Raising a lower bound with T1 and T2 operators, a few at a time: two C–N σ bonds and one lone pair of azetidine with its N–C4 bond stretched to 1.90 Å

Azetidine (C₃H₇N, SMILES C1CNC1, with its heavy atoms numbered from the left), with its N–C4 bond stretched from 1.47 to 1.90 Å. Bond lengths in Å: C2–N 1.49. We keep 6 electrons in 5 localized RHF/6-31G orbitals, and freeze the other 26. Filled in the mean field: 1 = σ(C2–N), 2 = sp(N), 3 = σ(N–C4). Empty: 4 = σ*(N–C4), 5 = σ*(C2–N).

Let a_p and b_p remove an up and a down electron from orbital p, and E_pq = a_p†a_q + b_p†b_q. Then H = Σ h_pq E_pq + ½ Σ (pq|rs) (E_pq E_rs − δ_qr E_ps) is defined by these rounded integrals, with h_pq = h_qp and (pq|rs) = (qp|rs) = (rs|pq). Any others are set to zero. That can drop small repulsion integrals, apart from their mean field, which we add to h. With that and the rounding, this H is only a model of the active space. Energies are in millihartree.
h11 = −3304, h22 = −3136, h33 = −2785, h44 = −2259, h55 = −2316, h12 = −186, h13 = −184, h14 = −25, h15 = 487, h23 = −124, h24 = −28, h25 = 45, h34 = −603, h35 = 22, h45 = −28
(11|11) = 717, (11|22) = 500, (11|33) = 436, (11|44) = 408, (11|55) = 651, (22|22) = 762, (22|33) = 467, (22|44) = 440, (22|55) = 490, (33|33) = 554, (33|44) = 527, (33|55) = 414, (44|44) = 554, (44|55) = 391, (55|55) = 644
(12|12) = 30, (13|13) = 24, (14|14) = 19, (15|15) = 171, (23|23) = 36, (24|24) = 34, (25|25) = 34, (34|34) = 171, (35|35) = 15, (45|45) = 15
(11|12) = 24, (11|13) = 24, (11|14) = 5, (11|15) = −47, (11|23) = −7, (11|24) = −13, (11|25) = −43, (11|34) = 131, (11|35) = −20, (22|12) = 29, (22|14) = −12, (22|15) = −146, (22|23) = 14, (22|25) = 8, (22|34) = 171, (22|35) = 13, (22|45) = 22, (33|13) = 33, (33|14) = 23, (33|15) = −95, (33|23) = 31, (33|24) = 30, (33|25) = 7, (33|34) = 52, (33|35) = −9, (33|45) = −5, (44|12) = 6, (44|13) = 22, (44|14) = 18, (44|15) = −90, (44|23) = 18, (44|24) = 24, (44|35) = −5, (55|12) = 14, (55|13) = 16, (55|15) = −19, (55|24) = −8, (55|25) = −33, (55|34) = 126, (55|35) = −15
(12|14) = −4, (12|15) = −18, (12|23) = −5, (12|24) = −8, (12|25) = −26, (12|34) = 8, (13|14) = 20, (13|15) = −9, (13|23) = 9, (13|24) = 10, (13|34) = 8, (13|35) = −16, (13|45) = −16, (14|23) = 9, (14|24) = 11, (14|35) = −14, (14|45) = −15, (15|25) = −8, (15|34) = −67, (15|35) = −4, (15|45) = −5, (23|24) = 33, (23|25) = 9, (23|34) = 10, (23|45) = −4, (24|25) = 10, (24|34) = −4, (24|35) = −4, (24|45) = −6, (25|35) = 4, (34|45) = 5, (35|45) = 14

E₀ is the lowest energy of this finite-basis H for 6 electrons with total spin 0. ⟨H⟩ is linear in the moments γ_pq = ⟨E_pq⟩ and Γ(pq|rs) = ⟨E_pq E_rs⟩ − δ_qr γ_ps, the spin-free one- and two-electron reduced density matrices (RDMs). As H is real, we can take the state to be real, with γ_pq = γ_qp and Γ(pq|rs) = Γ(rs|pq) = Γ(qp|sr). Minimizing ⟨H⟩ over all values of the moments that meet a chosen set of necessary conditions is a semidefinite program, and gives a lower bound (the variational 2-RDM method, or bootstrap).

Our operators are the excitations E_pq, the triplet excitations M_pq = √6 b_p†a_q, the singlet pairs S_pq = b_q a_p + b_p a_q, the triplet pairs T_pq = √6 a_q a_p, the hole pairs S† and T†, and c_p = √2 a_p and c†. The square roots only clear fractions. Averaging a state over all directions of its spin leaves γ and Γ unchanged, so we always do so, for trial states too. Then γ and Γ determine the averages of our operators' products, through ⟨a_p†a_q⟩ = γ_pq/2, ⟨a_p†b_r†b_s a_q⟩ = [2Γ(pq|rs) + Γ(ps|rq)]/6 and ⟨a_p†a_r†a_s a_q⟩ = [Γ(pq|rs) − Γ(ps|rq)]/6, and the same with a and b exchanged.

The N-representability conditions that we impose are:
- Sum rules, two for the number of electrons and one for the total spin: Σ γ_pp = 6, Σ_r Γ(pq|rr) = 5γ_pq and Σ_r Γ(pr|rq) = −γ_pq.
- The square O†O has ⟨O†O⟩ ≥ 0 for every real combination O of the operators in a chosen basis, so that their moment matrix ⟨A†B⟩ is positive semidefinite. It has a block for each type of operator, and the constant 1 counts as type E. Complete blocks give the P (S, T), Q (S†, T†) and G (E, M) conditions.

For a cubic operator O, the three-body terms cancel in the anticommutator {O†, O} = O†O + OO†, which we take as its square. So ⟨{O†, O}⟩ ≥ 0 is one more condition on the same moments (Erdahl). Cubic operators in the basis get blocks of their own, with entries ⟨{A†, B}⟩. The blocks Ec and Ma hold the products E_pq c_r (spin 1/2) and M_pq a_r (spin 3/2), and if complete they give the T2 condition. Sc and Ta hold S_pq c_r (spin 1/2) and T_pq a_r (spin 3/2), and give T1. Not all are independent, as S_pq c_r + S_qr c_p + S_rp c_q = 0.

This H is small enough to diagonalize, so we do that first. To make a trial state, we take the main kets of the exact lowest state, and optimize and round their amplitudes. This trial state, which we don't normalize, gives an upper bound. In its kets, pq creates the singlet pair a_p†b_q† + a_q†b_p†, and pp creates a_p†b_p†.
ψ = 1000|11 22 33⟩ − 196|11 22 44⟩ − 94|22 33 55⟩ − 26|11 23 44⟩ − 25|11 33 44⟩ + 22|22 44 55⟩ − 20|11 33 55⟩ − 19|11 22 34⟩ − 18|13 22 45⟩ + 18|15 22 34⟩ − 16|13 22 44⟩ − 14|12 33 55⟩ + 13|11 24 33⟩ − 9|11 33 45⟩ − 9|22 33 44⟩ − 8|13 22 55⟩ − 7|11 22 55⟩ − 5|11 22 45⟩ + 5|11 24 35⟩ + 5|12 33 44⟩ + 4|11 22 35⟩ + 4|11 44 55⟩ + 3|12 44 55⟩ − 3|22 33 45⟩ + 3|33 44 55⟩ + 2|11 23 55⟩ + 2|11 35 44⟩ − 2|14 22 33⟩ + 2|15 33 44⟩ + 2|23 44 55⟩ + |22 34 55⟩ − |22 35 44⟩
Its energy is U ≈ −11044.655, and its correlation energy, counted from its first ket, is 60. The orbitals hold 1.98, 2.00, 1.92, 0.08 and 0.02 electrons. By the gap we mean U minus the lower bound, and by a gain or loss a rise or fall of the lower bound. We also use E₀ to judge our progress and decide when to stop.

We start with every linear and quadratic operator in the basis. The bound is then −11046.882.

At each step we look for single operators or small groups that would rule out the current minimizer, and shortlist them, mainly by cheap estimates that use ψ. We try each candidate by solving again, and keep the one that raises the bound most per operator. Those that we show or work through are picked afterwards: the winner, and a sample that favours large gains and violations. Choices are made before rounding, and ties or very near ties are broken arbitrarily. Gains, losses and computed bounds follow from the rounded gaps, so a very small gain or loss shows as zero. Moments, matrix entries, weights and other diagnostics are each rounded from unrounded values, so they can disagree in the last digits, or show as zero when small. Numbers are computed in floating point unless they are called proved. Proved bounds are rounded outwards, and the windows between them come from the printed numbers, as do percentages. By the minimizer we mean the optimal moments, taken near their analytic centre if they aren't unique.

In tables, O combines the new operators, and perhaps some already in the basis, so that its square has a negative average at the minimizer.

Steps 1 and 2, showing only what we keep:
step | gap | add | O | ⟨{O†, O}⟩ | in ψ | gain
1 | 2.227 | M43a5, M51a5 | M51a5 + 0.2 M43a5 | −0.0041 | 0.0040 | 0.136
2 | 2.091 | M34a5 | M51a5 + 0.3 M43a5 − 0.04 M34a5 | −0.0011 | 0.0024 | 0.060

The dual solution is a certificate: it writes ⟨H⟩ as the bound plus nonnegative terms, such as weighted squares. A term's slack is its value in ψ, so the slacks add up to the gap and show where the bound, or ψ, falls short. In a tight certificate, an operator's square can therefore have a large weight only if the operator nearly annihilates ψ. A certificate's split into squares isn't unique, so squares that we quote in different places can come from different splits. If a square averages to −v at the minimizer, forcing it up to zero should raise the bound by about kv²/2, where k is its stiffness. A new operator often gains more than that, since it allows other squares too. One extra solve gives the stiffness of every square: 1/k = gᵀ(∇²Φ)⁻¹g, where g is the gradient of that average with respect to the independent moments, and Φ = −μ Σ log det is the interior-point solver's barrier, summed over the blocks and scalar inequalities, at the central path's point with μ = gap/200.

Step 3. The gap is 2.031. We try 43 candidates, and show 7.
Slack in each block or other part of the certificate, leaving out any that rounds to zero: E 1.11, M 0.13, S 0.11, S† 0.26, T† 0.29, Ma 0.13.
Terms with most slack, taking at most one from each block: the square of E34 − 0.76 E33 + 0.73 E11 − 0.7 E44 + … with weight 76 has 0.38; the square of T15† − 0.29 T25† + 0.21 T34† − 0.19 T24† + … with weight 81 has 0.20; the square of S22† + 0.47 S12† + 0.4 S11† + 0.32 S33† + … with weight 82 has 0.13.
The off-diagonal moments that lower the minimizer's energy most, relative to ψ, are Γ(15|34) = 0.116 (0.104 in ψ; coefficient −134 in ⟨H⟩, counting every term with this moment), Γ(15|15) = −0.193 (−0.186 in ψ; coefficient 171 in ⟨H⟩) and Γ(24|24) = −0.067 (−0.048 in ψ; coefficient 34 in ⟨H⟩).
add | lowest eigenvector of the enlarged matrix | eigenvalue −v | eigenvector's square in ψ | k | kv²/2 | gain
M11a5 | 0.9 M51a5 − 0.3 M11a5 + 0.2 M43a5 − 0.03 M34a5 | −0.00038 | 0.0023 | 98000 | 0.007 | 0.016
M13a5 | M51a5 + 0.3 M43a5 + 0.04 M13a5 − 0.03 M34a5 | −0.00038 | 0.0020 | 170000 | 0.012 | 0.020
M33a5 | M51a5 + 0.3 M43a5 − 0.1 M33a5 − 0.03 M34a5 | −0.00029 | 0.0022 | 100000 | 0.004 | 0.011
M41a4 | 0.7 M41a4 − 0.5 M51a5 − 0.5 M43a5 + 0.05 M34a5 | −0.0028 | 0.0050 | 5100 | 0.020 | 0.033
M41a4, M44a5 | 0.6 M41a4 − 0.5 M44a5 − 0.4 M43a5 − 0.4 M51a5 + … | −0.0068 | 0.0031 | 3900 | 0.090 | 0.086
M44a5 | 0.8 M51a5 + 0.5 M44a5 + 0.3 M43a5 + … | −0.0021 | 0.0027 | 11000 | 0.024 | 0.043
M53a4 | 0.7 M51a5 + 0.6 M53a4 + 0.4 M43a5 − 0.05 M34a5 | −0.0023 | 0.0062 | 9200 | 0.024 | 0.071
We keep M53a4, which takes two electrons from σ(N–C4) and σ*(N–C4) and puts one into σ*(C2–N). Since M53a4 takes an electron from the nearly empty σ*(N–C4), and its adjoint takes an electron from the nearly empty σ*(C2–N), both nearly annihilate ψ, and its square averages to only 0.011 there. The new certificate has M53a4 in the square of M51a5 + 0.31 M43a5 + 0.27 M53a4 − 0.04 M34a5, with weight 65.

Step 4. The gap is 1.960. We try 50 candidates, and show 8.
(a) The minimizer has Γ(13|45) = 0.036 (0.030 in ψ; coefficient −32 in ⟨H⟩) and Γ(55|55) = 0.0212 (0.0196 in ψ). For A = M51a5, B = M44a5 and C = M43a5,
⟨{A†, A}⟩ = 3γ55 − Γ(11|55) − 2Γ(15|51) − 3Γ(55|55) = 0.0063
⟨{A†, B}⟩ = −2Γ(14|45) − Γ(15|44) = 0.0001, ⟨{B†, B}⟩ = 3γ44 − 3Γ(44|44) − Γ(44|55) − 2Γ(45|54) = 0.0070
⟨{A†, C}⟩ = −2Γ(13|45) − Γ(15|43) = −0.0383, ⟨{B†, C}⟩ = −3Γ(34|44) + Γ(34|55) − Γ(35|54) = −0.028, ⟨{C†, C}⟩ = 3γ44 − 2Γ(33|44) + Γ(33|55) − Γ(34|43) − Γ(35|53) − 2Γ(44|55) − Γ(45|54) = 0.273
So O = A + 0.7B + 0.2C has ⟨{O†, O}⟩ = −0.0024, against 0.0037 in ψ.
Adding M44a5 would give the enlarged matrix the lowest eigenvalue −0.0028, whose eigenvector's square has stiffness 8900, which suggests a gain of 0.035. It gains 0.068.
(b) The minimizer has Γ(44|44) = 0.0816 (0.0787 in ψ) and Γ(44|55) = 0.014 (0.006 in ψ). For A = M41a4, B = M44a5 and C = M43a5,
⟨{A†, A}⟩ = 3γ44 − Γ(11|44) − 2Γ(14|41) − 3Γ(44|44) = 0.0203
⟨{A†, B}⟩ = 2Γ(14|45) + Γ(15|44) = −0.0001, ⟨{B†, B}⟩ = 3γ44 − 3Γ(44|44) − Γ(44|55) − 2Γ(45|54) = 0.007
⟨{A†, C}⟩ = Γ(13|45) − Γ(15|43) = 0.070, ⟨{B†, C}⟩ = −3Γ(34|44) + Γ(34|55) − Γ(35|54) = −0.028, ⟨{C†, C}⟩ = 3γ44 − 2Γ(33|44) + Γ(33|55) − Γ(34|43) − Γ(35|53) − 2Γ(44|55) − Γ(45|54) = 0.273
So O = A − 0.9B − 0.3C has ⟨{O†, O}⟩ = −0.0064, against 0.0045 in ψ.
Adding M41a4 and M44a5 would give eigenvalue −0.0064 and stiffness 3800, so we expect 0.078. They gain 0.087, and separately they gain 0.016 and 0.068.
(c) The minimizer has γ55 = 0.0260 (0.0236 in ψ). For A = S55c1 and B = S22c1,
⟨{A†, A}⟩ = 8 − 4γ11 − 8γ55 + 4Γ(11|55) + 4Γ(55|55) = 0.00562
⟨{A†, B}⟩ = 4Γ(25|25) = −0.2168, ⟨{B†, B}⟩ = 8 − 4γ11 − 8γ22 + 4Γ(11|22) + 4Γ(22|22) = 7.88
So O = A + 0.03B has ⟨{O†, O}⟩ = −0.00030, against 0.0060 in ψ.
Adding S22c1 and S55c1 would give eigenvalue −0.00035 and stiffness 12000, so we expect 0.001. They gain 0.000.
Gains from other candidates: M11a4, M41a4 and M44a5 → 0.121; M11a5 → 0.012; M13a4 → 0.020; M24a5 → 0.035; M41a4, M44a5 and M54a5 → 0.120.
We keep M44a5, which takes two electrons from σ*(N–C4) and σ*(C2–N) and puts one into σ*(N–C4). The new certificate has M44a5 in the square of M51a5 + 0.32 M43a5 + 0.29 M53a4 + 0.18 M44a5 + …, with weight 72, and its cross terms with M44a5 supply 22 of the coefficient 28 of Γ(35|45) in ⟨H⟩.

Step 5. The gap is 1.892. We try 63 candidates, and show 7.
The minimizer has Γ(13|45) = 0.036 (0.030 in ψ; coefficient −32 in ⟨H⟩) and Γ(55|55) = 0.0212 (0.0196 in ψ). For A = M51a5, B = M43a5, C = M11a4 and D = M34a5,
⟨{A†, A}⟩ = 3γ55 − Γ(11|55) − 2Γ(15|51) − 3Γ(55|55) = 0.00633
⟨{A†, B}⟩ = −2Γ(13|45) − Γ(15|43) = −0.03776, ⟨{B†, B}⟩ = 3γ44 − 2Γ(33|44) + Γ(33|55) − Γ(34|43) − Γ(35|53) − 2Γ(44|55) − Γ(45|54) = 0.2737
⟨{A†, C}⟩ = −Γ(14|55) − 2Γ(15|54) = −0.00411, ⟨{B†, C}⟩ = 0, ⟨{C†, C}⟩ = 3γ11 − 3Γ(11|11) − Γ(11|44) − 2Γ(14|41) = 0.0172
⟨{A†, D}⟩ = −2Γ(14|35) − Γ(15|34) = −0.1324, ⟨{B†, D}⟩ = −3Γ(34|34) = 1.136, ⟨{C†, D}⟩ = Γ(11|35) + 2Γ(13|51) = 0.001, ⟨{D†, D}⟩ = 3γ33 − 2Γ(33|44) − 2Γ(33|55) − Γ(34|43) − Γ(35|53) + Γ(44|55) − Γ(45|54) = 5.68
So O = A + 0.24B + 0.2C − 0.025D has ⟨{O†, O}⟩ = −0.00046, against 0.0021 in ψ.
Adding M11a4 would give eigenvalue −0.00090 and stiffness 41000, so we expect 0.017. It gains 0.035.
Other candidates:
add | eigenvector | −v | in ψ | k | kv²/2 | gain
M31a5, M54a5 | 0.7 M31a5 + 0.6 M54a5 + 0.4 M51a5 + 0.1 M44a5 + … | −0.0043 | 0.0011 | 5600 | 0.052 | 0.055
M41a4 | 0.6 M41a4 − 0.5 M51a5 − 0.4 M43a5 − 0.3 M44a5 + … | −0.0020 | 0.0035 | 5000 | 0.010 | 0.019
M41a4, M54a5 | 0.5 M51a5 − 0.5 M41a4 + 0.4 M54a5 + 0.4 M43a5 + … | −0.0040 | 0.0032 | 4800 | 0.038 | 0.052
M52a4 | 0.8 M53a4 + 0.5 M51a5 + 0.3 M43a5 − 0.1 M52a4 + … | −0.0018 | 0.0043 | 13000 | 0.021 | 0.056
M53a5 | 0.9 M51a5 + 0.3 M53a4 + 0.3 M43a5 − 0.1 M53a5 + … | −0.00034 | 0.0028 | 86000 | 0.005 | 0.015
S11c5, S22c5, S34c1 | 0.9 S11c5 + 0.3 S34c1 − 0.2 S22c5 | −0.0023 | 0.0027 | 4200 | 0.011 | 0.010
We keep M52a4, which takes two electrons from sp(N) and σ*(N–C4) and puts one into σ*(C2–N).

Step 6. The gap is 1.836. We try 58 candidates, and show 10.
The minimizer has Γ(13|45) = 0.036 (0.030 in ψ; coefficient −32 in ⟨H⟩) and Γ(55|55) = 0.0212 (0.0196 in ψ). For A = M51a5, B = M43a5, C = M11a4 and D = M34a5,
⟨{A†, A}⟩ = 3γ55 − Γ(11|55) − 2Γ(15|51) − 3Γ(55|55) = 0.00630
⟨{A†, B}⟩ = −2Γ(13|45) − Γ(15|43) = −0.03836, ⟨{B†, B}⟩ = 3γ44 − 2Γ(33|44) + Γ(33|55) − Γ(34|43) − Γ(35|53) − 2Γ(44|55) − Γ(45|54) = 0.2745
⟨{A†, C}⟩ = −Γ(14|55) − 2Γ(15|54) = −0.00422, ⟨{B†, C}⟩ = 0, ⟨{C†, C}⟩ = 3γ11 − 3Γ(11|11) − Γ(11|44) − 2Γ(14|41) = 0.0178
⟨{A†, D}⟩ = −2Γ(14|35) − Γ(15|34) = −0.134, ⟨{B†, D}⟩ = −3Γ(34|34) = 1.136, ⟨{C†, D}⟩ = Γ(11|35) + 2Γ(13|51) = 0.001, ⟨{D†, D}⟩ = 3γ33 − 2Γ(33|44) − 2Γ(33|55) − Γ(34|43) − Γ(35|53) + Γ(44|55) − Γ(45|54) = 5.68
So O = A + 0.24B + 0.23C − 0.02D has ⟨{O†, O}⟩ = −0.00058, against 0.0027 in ψ.
Adding M11a4 would give eigenvalue −0.00094 and stiffness 41000, so we expect 0.018. It gains 0.036.
Other candidates:
add | eigenvector | −v | in ψ | k | kv²/2 | gain
M11a3 | 0.9 M51a5 + 0.3 M53a4 + 0.3 M43a5 − 0.1 M11a3 + … | −0.00010 | 0.0022 | 290000 | 0.001 | 0.005
M23a5 | 0.9 M51a5 + 0.4 M53a4 + 0.3 M43a5 − 0.03 M23a5 + … | −0.00024 | 0.0025 | 230000 | 0.007 | 0.014
M32a3 | 0.9 M51a5 + 0.3 M53a4 + 0.3 M43a5 − 0.1 M32a3 + … | −0.00020 | 0.0022 | 410000 | 0.008 | 0.014
M41a4 | 0.7 M41a4 − 0.5 M51a5 − 0.4 M43a5 − 0.3 M44a5 + … | −0.0023 | 0.0038 | 3100 | 0.008 | 0.011
M41a4, M54a5 | 0.5 M41a4 − 0.5 M51a5 − 0.4 M54a5 − 0.4 M43a5 + … | −0.0040 | 0.0032 | 4200 | 0.034 | 0.043
M43a4 | 0.6 M53a4 + 0.5 M51a5 + 0.4 M43a4 + 0.3 M44a5 + … | −0.0016 | 0.0026 | 9800 | 0.013 | 0.041
M51a4 | 0.7 M51a5 + 0.6 M53a4 + 0.3 M43a5 − 0.06 M51a4 + … | −0.00085 | 0.0024 | 71000 | 0.026 | 0.048
M54a5 | 0.8 M51a5 + 0.5 M54a5 + 0.3 M43a5 + 0.2 M53a4 + … | −0.0020 | 0.0022 | 9100 | 0.018 | 0.033
S11c5, S22c5, S34c1 | 0.9 S11c5 + 0.3 S34c1 − 0.2 S22c5 | −0.0016 | 0.0024 | 4000 | 0.005 | 0.004
We keep M51a4, which takes two electrons from σ(C2–N) and σ*(N–C4) and puts one into σ*(C2–N).

Step 7. The gap is 1.788. We try 62 candidates, and show 7.
Gains from some candidates: M11a4 → 0.037; M11a4, M13a4 and M41a4 → 0.060; M21a3 → 0.033; M41a4 → 0.012; M41a4 and M54a5 → 0.039; M51a3 → 0.040; S45c1, S55c1 and S55c3 → 0.005.
A larger group can help where its members can't. So when progress is slow, we may also add many of a block's operators at once, and repeatedly drop those that the certificate needs least. Of the groups along the way that are small enough for one step (never over 14) and keep over 15% of the gain that the pruning starts with, we take the one that gains most per operator. Blocks that are hardly violated or lack fewer than four operators are left out. A dash means that the operators added gain too little to be worth pruning, or that pruning left no such group. In block Ec the pruning starts from only 64 of the missing operators.
block | lowest eigenvalue if complete | missing operators | gain from all | group left by pruning | its gain | per operator
Ec | −0.013 | 125 | 1.703 | E11c1, E11c5, E21c2, E31c3, E31c4, E33c1, E34c5, E35c1, E41c5, E43c5, E45c4, E51c5, E55c1 | 0.192 | 0.015
Ma | −0.014 | 43 | 1.484 | M11a5, M13a5, M21a5, M31a2, M31a3, M31a4, M31a5, M32a4, M41a2, M41a3, M42a3, M51a2, M51a3 | 0.643 | 0.049
Sc | −0.014 | 50 | 1.254 | S11c2, S11c3, S22c1, S22c3, S33c1, S34c5, S44c2, S44c3, S55c1, S55c3 | 0.240 | 0.024
We keep M11a5, M13a5, M21a5, M31a2, M31a3, M31a4, M31a5, M32a4, M41a2, M41a3, M42a3, M51a2 and M51a3.

Step 8. The gap is 1.145. We try 36 candidates, and show 11.
(a) The minimizer has Γ(33|55) = 0.0424 (0.0409 in ψ) and Γ(13|33) = 0.0029 (0.0022 in ψ; coefficient 66 in ⟨H⟩). For A = M31a5, B = M33a5, C = M31a4 and D = M34a5,
⟨{A†, A}⟩ = 3γ33 − 2Γ(11|33) + Γ(11|55) − Γ(13|31) − Γ(15|51) − 2Γ(33|55) − Γ(35|53) = 0.00175
⟨{A†, B}⟩ = −3Γ(13|33) + Γ(13|55) − Γ(15|53) = −0.00253, ⟨{B†, B}⟩ = 3γ33 − 3Γ(33|33) − Γ(33|55) − 2Γ(35|53) = 0.0232
⟨{A†, C}⟩ = Γ(11|45) − Γ(14|51) − 2Γ(33|45) − Γ(34|53) = 0.00305, ⟨{B†, C}⟩ = Γ(13|45) − Γ(15|43) = 0.0638, ⟨{C†, C}⟩ = 3γ33 − 2Γ(11|33) + Γ(11|44) − Γ(13|31) − Γ(14|41) − 2Γ(33|44) − Γ(34|43) = 0.276
⟨{A†, D}⟩ = −Γ(13|34) − 2Γ(14|33) + Γ(14|55) − Γ(15|54) = 0.0191, ⟨{B†, D}⟩ = −3Γ(33|34) + Γ(34|55) − Γ(35|54) = 0.108, ⟨{C†, D}⟩ = Γ(13|35) + Γ(14|45) + 2Γ(15|33) − Γ(15|44) = 0.001, ⟨{D†, D}⟩ = 3γ33 − 2Γ(33|44) − 2Γ(33|55) − Γ(34|43) − Γ(35|53) + Γ(44|55) − Γ(45|54) = 5.68
So O = A + 0.5B − 0.13C − 0.014D has ⟨{O†, O}⟩ = −0.00033, against 0.0014 in ψ.
Adding M33a5 would give eigenvalue −0.0018 and stiffness 28000, so we expect 0.045. It gains 0.072.
(b) The minimizer has Γ(55|55) = 0.0209 (0.0196 in ψ) and Γ(44|55) = 0.010 (0.006 in ψ). For A = M54a5 and B = M13a5,
⟨{A†, A}⟩ = 3γ55 − Γ(44|55) − 2Γ(45|54) − 3Γ(55|55) = 0.0025
⟨{A†, B}⟩ = −Γ(13|45) − 2Γ(15|43) = 0.0329, ⟨{B†, B}⟩ = 3γ11 − 2Γ(11|33) − 2Γ(11|55) − Γ(13|31) − Γ(15|51) + Γ(33|55) − Γ(35|53) = 0.28
So O = A − 0.1B has ⟨{O†, O}⟩ = −0.0013, against 0.00085 in ψ.
Adding M54a5 would give eigenvalue −0.0031 and stiffness 15000, so we expect 0.072. It gains 0.110.
Gains from other candidates: M11a2 → 0.010; M23a4 → 0.013; M32a3 → 0.024; M33a4 → 0.022; M41a5 → 0.016; M43a4 → 0.011; M53a5 → 0.008; S11c5, S22c5 and S25c1 → 0.030; S11c5, S22c5 and S34c1 → 0.048.
We keep M54a5, which takes two electrons from σ*(N–C4) and σ*(C2–N) and puts one into σ*(C2–N).

Step 9. The gap is 1.035. We try 36 candidates, and show 7.
Slack by part: E 0.44, M 0.06, S 0.06, S† 0.16, T† 0.09, Ma 0.23.
Terms with most slack: the square of E15 − 0.86 E34 + 0.79 E33 − 0.79 + … with weight 76 has 0.21; the square of M11a5 − 0.71 M51a5 − 0.61 M21a5 − 0.53 M32a4 + … with weight 47 has 0.08.
(a) The minimizer has Γ(11|44) = 0.165 (0.160 in ψ) and Γ(14|54) = 0.0011 (0.0002 in ψ; coefficient −30 in ⟨H⟩). For A = M54a5, B = M41a5, C = M11a4 and D = M13a5,
⟨{A†, A}⟩ = 3γ55 − Γ(44|55) − 2Γ(45|54) − 3Γ(55|55) = 0.0045
⟨{A†, B}⟩ = −3Γ(14|54) = −0.0032, ⟨{B†, B}⟩ = 3γ44 − 2Γ(11|44) + Γ(11|55) − Γ(14|41) − Γ(15|51) − 2Γ(44|55) − Γ(45|54) = 0.0045
⟨{A†, C}⟩ = Γ(11|55) + 2Γ(15|51) = 0.0076, ⟨{B†, C}⟩ = −3Γ(14|54) = −0.0032, ⟨{C†, C}⟩ = 3γ11 − 3Γ(11|11) − Γ(11|44) − 2Γ(14|41) = 0.018
⟨{A†, D}⟩ = −Γ(13|45) − 2Γ(15|43) = 0.0323, ⟨{B†, D}⟩ = −3Γ(13|14) = 0.0015, ⟨{C†, D}⟩ = Γ(13|45) − Γ(15|43) = 0.065, ⟨{D†, D}⟩ = 3γ11 − 2Γ(11|33) − 2Γ(11|55) − Γ(13|31) − Γ(15|51) + Γ(33|55) − Γ(35|53) = 0.281
So O = A + 0.8B + 0.5C − 0.2D has ⟨{O†, O}⟩ = −0.0034, against 0.0055 in ψ.
Adding M11a4 and M41a5 would give eigenvalue −0.0048 and stiffness 2300, so we expect 0.026. They gain 0.102, and separately they gain 0.059 and 0.038.
(b) The minimizer has Γ(33|55) = 0.0430 (0.0409 in ψ). For A = M31a5, B = M54a5 and C = M22a5,
⟨{A†, A}⟩ = 3γ33 − 2Γ(11|33) + Γ(11|55) − Γ(13|31) − Γ(15|51) − 2Γ(33|55) − Γ(35|53) = 0.00151
⟨{A†, B}⟩ = −Γ(13|54) − 2Γ(14|53) = −0.00180, ⟨{B†, B}⟩ = 3γ55 − Γ(44|55) − 2Γ(45|54) − 3Γ(55|55) = 0.0045
⟨{A†, C}⟩ = −2Γ(12|23) − Γ(13|22) = 0.00262, ⟨{B†, C}⟩ = −Γ(22|45) − 2Γ(24|52) = 0.0017, ⟨{C†, C}⟩ = 3γ22 − 3Γ(22|22) − Γ(22|55) − 2Γ(25|52) = 0.0093
So O = A + 0.5B − 0.4C has ⟨{O†, O}⟩ = −0.00045, against 0.00086 in ψ.
Adding M22a5 would give eigenvalue −0.0012 and stiffness 59000, so we expect 0.042. It gains 0.075.
Gains from other candidates: M11a4, M13a4 and M23a4 → 0.177; M33a5 → 0.075; M41a5 → 0.038; M53a5 → 0.008; S11c5 and S22c5 → 0.001.
We keep M22a5, which takes two electrons from sp(N) and σ*(C2–N) and puts one into sp(N).

Step 10. The gap is 0.960. We try 33 candidates, and show 7.
add | eigenvector | −v | in ψ | k | kv²/2 | gain
M11a4, M41a5 | 0.6 M41a5 + 0.6 M11a4 + 0.4 M54a5 − 0.2 M31a5 + … | −0.0045 | 0.0014 | 2300 | 0.023 | 0.077
M12a3 | 0.9 M31a3 + 0.2 M43a5 + 0.2 M53a4 + 0.07 M12a3 + … | −0.00023 | 0.00043 | 180000 | 0.005 | 0.018
M21a2 | 0.5 M32a4 + 0.5 M21a5 − 0.5 M21a2 − 0.3 M31a3 + … | −0.0011 | 0.00058 | 43000 | 0.026 | 0.058
M23a4 | 0.7 M54a5 + 0.5 M23a4 + 0.3 M31a3 − 0.3 M21a5 + … | −0.00083 | 0.00042 | 32000 | 0.011 | 0.029
M23a5 | 0.6 M21a5 + 0.5 M32a4 + 0.4 M22a5 + 0.1 M23a5 + … | −0.00090 | 0.00063 | 54000 | 0.022 | 0.034
M41a4 | 0.6 M41a4 + 0.4 M32a4 + 0.4 M21a5 − 0.3 M43a5 + … | −0.0017 | 0.0010 | 23000 | 0.033 | 0.058
S11c5, S22c5 | S11c5 − 0.2 S22c5 | −0.00035 | 0.0026 | 16000 | 0.001 | 0.001
We keep M21a2, which takes two electrons from σ(C2–N) and sp(N) and puts one into sp(N).

Step 11. The gap is 0.902. We try 31 candidates, and show 6.
add | eigenvector | −v | in ψ | k | kv²/2 | gain
M11a3 | 0.7 M31a5 + 0.4 M11a3 + 0.3 M51a5 − 0.2 M54a5 + … | −0.00056 | 0.00049 | 19000 | 0.003 | 0.011
M11a4, M13a4 | 0.7 M13a4 + 0.5 M11a4 + 0.4 M31a3 + 0.1 M43a5 + … | −0.0026 | 0.00065 | 11000 | 0.037 | 0.067
M11a4, M13a4, M23a4 | 0.6 M13a4 + 0.6 M11a4 + 0.4 M31a3 + 0.3 M23a4 + … | −0.0029 | 0.00042 | 11000 | 0.046 | 0.148
M13a4 | 0.8 M13a4 + 0.5 M31a3 + 0.2 M53a4 + 0.2 M43a5 + … | −0.0017 | 0.00049 | 12000 | 0.017 | 0.022
M24a5 | 0.6 M11a5 − 0.4 M51a5 + 0.4 M31a5 − 0.011 M24a5 + … | −0.00040 | 0.00045 | 270000 | 0.022 | 0.040
M41a5 | 0.6 M41a5 + 0.6 M54a5 − 0.4 M31a5 − 0.2 M11a5 + … | −0.0025 | 0.0011 | 6900 | 0.022 | 0.051
We keep M41a5, which takes two electrons from σ(C2–N) and σ*(C2–N) and puts one into σ*(N–C4). Since M41a5 takes an electron from the nearly empty σ*(C2–N), and its adjoint puts an electron into the nearly full σ(C2–N), both nearly annihilate ψ, and its square averages to only 0.0064 there. The new certificate has M41a5 in the square of M31a5 + 0.58 M11a5 − 0.37 M41a5 + 0.31 M44a5 + …, with weight 43, and its cross terms with M41a5 supply 63 of the coefficient 262 of Γ(11|34) in ⟨H⟩.

Step 12. The gap is 0.851. We try 30 candidates, and show 9.
add | eigenvector | −v | in ψ | k | kv²/2 | gain
M11a4, M13a4, M23a4 | 0.6 M13a4 + 0.6 M11a4 + 0.4 M23a4 + 0.2 M54a5 + … | −0.0025 | 0.00037 | 28000 | 0.088 | 0.145
M12a5 | 0.7 M54a5 − 0.4 M12a5 − 0.4 M21a5 − 0.2 M11a5 + … | −0.00060 | 0.00060 | 82000 | 0.015 | 0.031
M21a3 | 0.4 M31a5 + 0.4 M32a4 + 0.3 M21a5 − 0.2 M21a3 + … | −0.00025 | 0.0010 | 120000 | 0.004 | 0.009
M22a4 | 0.6 M32a4 − 0.5 M22a4 + 0.5 M21a5 − 0.3 M21a2 + … | −0.00037 | 0.00065 | 58000 | 0.004 | 0.011
M24a5 | 0.5 M11a5 − 0.4 M31a3 + 0.4 M41a5 − 0.014 M24a5 + … | −0.00056 | 0.00093 | 82000 | 0.013 | 0.036
M32a5 | 0.6 M32a5 − 0.5 M22a5 − 0.5 M44a5 + 0.4 M31a5 + … | −0.0011 | 0.0015 | 20000 | 0.012 | 0.025
M33a4 | 0.7 M33a4 + 0.5 M31a5 + 0.2 M32a4 + 0.2 M31a3 + … | −0.00068 | 0.00045 | 39000 | 0.009 | 0.018
M42a5 | 0.9 M41a5 − 0.3 M31a5 − 0.2 M42a5 + 0.2 M11a5 + … | −0.0012 | 0.0012 | 31000 | 0.022 | 0.030
M53a5 | 0.6 M54a5 − 0.5 M31a5 − 0.5 M53a5 − 0.2 M51a5 + … | −0.00088 | 0.00047 | 17000 | 0.007 | 0.011
We keep M11a4, M13a4 and M23a4.

Step 13. The gap is 0.706. We try 23 candidates, and show 7.
Slack by part: E 0.27, M 0.05, S 0.03, S† 0.13, T† 0.04, Ma 0.19.
Terms with most slack: the square of E15 − 0.58 E34 + 0.21 E44 − 0.45 + … with weight 242 has 0.15; the square of S13† + 0.51 S23† + 0.43 S33† + 0.43 S12† + … with weight 102 has 0.07.
add | eigenvector | −v | in ψ | k | kv²/2 | gain
M11a3 | 0.5 M11a4 − 0.5 M11a3 + 0.4 M13a4 − 0.3 M51a5 + … | −0.00068 | 0.00070 | 21000 | 0.005 | 0.011
M12a4 | 0.6 M23a4 + 0.4 M53a4 − 0.4 M54a5 − 0.3 M12a4 + … | −0.00066 | 0.0012 | 38000 | 0.008 | 0.014
M12a5 | 0.6 M12a5 + 0.5 M23a4 − 0.4 M11a4 + 0.2 M11a5 + … | −0.0021 | 0.00067 | 27000 | 0.060 | 0.075
M14a5 | 0.6 M54a5 − 0.4 M32a4 − 0.3 M21a5 + 0.009 M14a5 + … | −0.00023 | 0.00044 | 180000 | 0.005 | 0.013
M24a5 | 0.5 M11a5 − 0.4 M31a3 − 0.4 M51a5 − 0.01 M24a5 + … | −0.00031 | 0.00035 | 240000 | 0.012 | 0.028
M32a3 | 0.6 M31a3 + 0.5 M31a5 − 0.3 M11a5 − 0.1 M32a3 + … | −0.00011 | 0.00045 | 550000 | 0.003 | 0.009
M42a5 | 0.7 M41a5 − 0.6 M31a5 + 0.2 M21a5 − 0.2 M42a5 + … | −0.0010 | 0.0011 | 44000 | 0.022 | 0.038
We keep M12a5, which takes two electrons from sp(N) and σ*(C2–N) and puts one into σ(C2–N). To see why M12a5 and M51a2 go together, note that M12a5|22 33 55⟩ = M51a2|11 22 33⟩. These kets have amplitudes −94 and 1000 in ψ, so they cancel in M12a5 + 0.094 M51a2. Its square averages to 0.011 in ψ, against 0.064 for M12a5 alone. The new certificate has M12a5 in the square of M12a5 + 0.96 M11a5 + 0.84 M23a4 + 0.53 M32a4 + …, with weight 19, and its cross terms with M12a5 supply −21 of the coefficient −134 of Γ(15|43) in ⟨H⟩.

Step 14. The gap is 0.631. We try 25 candidates.
As a check, we then solve for each operator not yet in block Ma, with these gains: M11a2 → 0.004; M11a3 → 0.007; M12a3 → 0.010; M12a4 → 0.027; M14a5 → 0.017; M21a3 → 0.007; M21a4 → 0.016; M22a3 → 0.003; M22a4 → 0.021; M23a5 → 0.020; M24a5 → 0.024; M32a3 → 0.007; M32a5 → 0.013; M33a4 → 0.021; M33a5 → 0.000; M41a4 → 0.000; M42a4 → 0.012; M42a5 → 0.037; M43a4 → 0.028; M52a3 → 0.025; M52a5 → 0.002; M53a5 → 0.007.
The best of these is also the best of our candidates. We keep M42a5, which takes two electrons from sp(N) and σ*(C2–N) and puts one into σ*(N–C4).

Step 15. The gap is 0.594. We try 24 candidates, and show 6.
add | eigenvector | −v | in ψ | k | kv²/2 | gain
M12a4, M23a5, M33a4, M43a4, M53a5 | 0.5 M33a4 + 0.5 M54a5 + 0.4 M43a4 − 0.3 M53a5 + … | −0.0019 | 0.00052 | 8300 | 0.015 | 0.145
M14a5, M33a4, M53a5 | 0.7 M53a5 − 0.5 M33a4 − 0.4 M54a5 − 0.2 M53a4 + … | −0.0016 | 0.00035 | 5900 | 0.008 | 0.046
M23a5 | 0.6 M31a5 + 0.4 M22a5 + 0.4 M32a4 + 0.1 M23a5 + … | −0.00056 | 0.00025 | 110000 | 0.017 | 0.028
M43a4 | 0.6 M54a5 + 0.6 M43a4 − 0.4 M13a4 − 0.2 M11a5 + … | −0.0010 | 0.00035 | 12000 | 0.006 | 0.025
M52a3 | 0.6 M23a4 + 0.5 M12a5 + 0.3 M53a4 + 0.015 M52a3 + … | −0.00070 | 0.00039 | 65000 | 0.016 | 0.025
M53a5 | 0.7 M54a5 − 0.5 M53a5 − 0.2 M13a4 − 0.2 M11a5 + … | −0.00083 | 0.00041 | 16000 | 0.006 | 0.012
We keep M12a4, M23a5, M33a4, M43a4 and M53a5.

Step 16. The gap is 0.449. We try 17 candidates, and show 7.
add | eigenvector | −v | in ψ | k | kv²/2 | gain
M11a2 | 0.4 M31a5 − 0.4 M33a4 − 0.3 M31a3 − 0.1 M11a2 + … | −0.000087 | 0.00027 | 190000 | 0.001 | 0.002
M11a3 | 0.5 M21a5 + 0.4 M32a4 − 0.4 M11a3 − 0.3 M31a3 + … | −0.00020 | 0.00038 | 100000 | 0.002 | 0.007
M14a5 | 0.5 M53a5 − 0.4 M53a4 + 0.4 M23a4 + 0.023 M14a5 + … | −0.00060 | 0.00036 | 38000 | 0.007 | 0.010
M21a3 | 0.4 M21a5 + 0.4 M31a5 + 0.3 M32a4 − 0.3 M21a3 + … | −0.00038 | 0.00055 | 110000 | 0.008 | 0.013
M21a4 | 0.8 M11a4 + 0.3 M21a2 + 0.3 M31a5 − 0.2 M21a4 + … | −0.00041 | 0.00020 | 220000 | 0.018 | 0.031
M24a5 | 0.6 M44a5 + 0.5 M11a5 − 0.4 M22a5 − 0.015 M24a5 + … | −0.00046 | 0.00038 | 120000 | 0.013 | 0.030
M52a3 | 0.6 M11a4 + 0.5 M12a4 + 0.4 M12a5 + 0.03 M52a3 + … | −0.00063 | 0.0010 | 71000 | 0.014 | 0.034
We keep M52a3, which takes two electrons from sp(N) and σ(N–C4) and puts one into σ*(C2–N). Note that M12a4|13 22 45⟩ = M52a3|11 22 33⟩ and M12a4|15 22 34⟩ = −M52a3|11 22 33⟩. In ψ, |13 22 45⟩, |15 22 34⟩ and |11 22 33⟩ have amplitudes −18, 18 and 1000, so they cancel in M12a4 + 0.036 M52a3. Its square averages to 0.0072 in ψ, against 0.015 for M12a4 alone.

Step 17. The gap is 0.415. We try 15 candidates, and show 6.
add | eigenvector | −v | in ψ | k | kv²/2 | gain
M12a3, M22a3 | 0.7 M22a3 + 0.3 M21a5 − 0.3 M23a4 − 0.3 M13a4 + … | −0.00062 | 0.00013 | 61000 | 0.012 | 0.022
M14a5 | 0.5 M23a4 + 0.5 M53a5 + 0.4 M12a5 + 0.022 M14a5 + … | −0.00053 | 0.00026 | 47000 | 0.007 | 0.013
M21a3 | 0.5 M21a5 + 0.4 M32a4 + 0.4 M31a5 − 0.2 M21a3 + … | −0.00024 | 0.00041 | 130000 | 0.004 | 0.008
M21a4 | 0.5 M11a4 − 0.5 M12a4 + 0.5 M21a2 − 0.2 M21a4 + … | −0.00051 | 0.00058 | 73000 | 0.009 | 0.025
M24a5 | 0.6 M44a5 + 0.5 M11a5 − 0.4 M22a5 − 0.015 M24a5 + … | −0.00034 | 0.00037 | 81000 | 0.005 | 0.018
M32a5 | 0.6 M32a5 + 0.5 M32a4 + 0.3 M41a5 + 0.2 M21a5 + … | −0.00034 | 0.0012 | 47000 | 0.003 | 0.007
We keep M21a4, which takes two electrons from σ(C2–N) and σ*(N–C4) and puts one into sp(N). The new certificate has M21a4 in the square of M11a4 + 0.65 M33a4 + 0.49 M31a5 + 0.37 M31a3 − 0.25 M21a4 + …, with weight 58, and its cross terms with M21a4 supply 11 of the coefficient 60 of Γ(24|33) in ⟨H⟩.

At step 1 we also tried adding many operators at once and pruning them, but got no better small group. With 36 operators added, the bound is −11045.045 and the gap is 0.390. We stop here to keep the program small.

To judge what completing one block would gain, we can add up kv²/2 over the negative eigenvectors that it would have at the last minimizer:
block | lowest eigenvalue | Σ kv²/2 | gain
Ec | −0.0023 | 0.34 | 0.310
Ma | −0.0012 | 0.053 | 0.086
Sc | −0.0020 | 0.15 | 0.098
Ta | 0 | 0 | 0.000
Completing every cubic block would leave a gap of 0.076.

To see which of the first 16 choices still matter, we take each out of the final basis in turn:
operators | gain when added | loss if removed now
M43a5, M51a5 | 0.136 | 0.083
M34a5 | 0.060 | 0.006
M53a4 | 0.071 | 0.016
M44a5 | 0.068 | 0.060
M52a4 | 0.056 | 0.011
M51a4 | 0.048 | 0.009
M11a5, M13a5, M21a5, M31a2, M31a3, M31a4, M31a5, M32a4, M41a2, M41a3, M42a3, M51a2, M51a3 | 0.643 | 1.079
M54a5 | 0.110 | 0.062
M22a5 | 0.075 | 0.018
M21a2 | 0.058 | 0.031
M41a5 | 0.051 | 0.023
M11a4, M13a4, M23a4 | 0.145 | 0.195
M12a5 | 0.075 | 0.103
M42a5 | 0.037 | 0.014
M12a4, M23a5, M33a4, M43a4, M53a5 | 0.145 | 0.158
M52a3 | 0.034 | 0.028

The sum-of-squares certificate for the conditions that we chose, rounded to rational numbers and verified in exact arithmetic, proves E₀ ≥ −11045.045. These are some of its main squares:
weight | operator | slack
104 | M54a5 + 0.4 M22a5 − 0.34 M33a4 + 0.34 M44a5 + … | 0.035
91 | M11a4 + 0.23 M11a5 + 0.21 M31a3 + 0.19 M44a5 + … | 0.013
77 | M31a5 + 0.52 M33a4 − 0.34 M11a5 + 0.3 M21a5 + … | 0.026
57 | M44a5 + 0.75 M31a3 + 0.43 M22a5 + 0.31 M51a5 + … | 0.019
42 | M21a5 + 0.78 M32a4 − 0.43 M23a4 − 0.38 M21a2 + … | 0.020
33 | M23a4 + 0.84 M12a5 + 0.65 M11a5 + 0.42 M32a4 + … | 0.019

With the trial state, we have proved −11045.045 ≤ E₀ ≤ −11044.654, a window of 0.391, or 0.65% of ψ's correlation energy. Our earlier diagonalization gave E₀ ≈ −11044.697, so the lower bound is off by 0.348 and the upper by 0.043.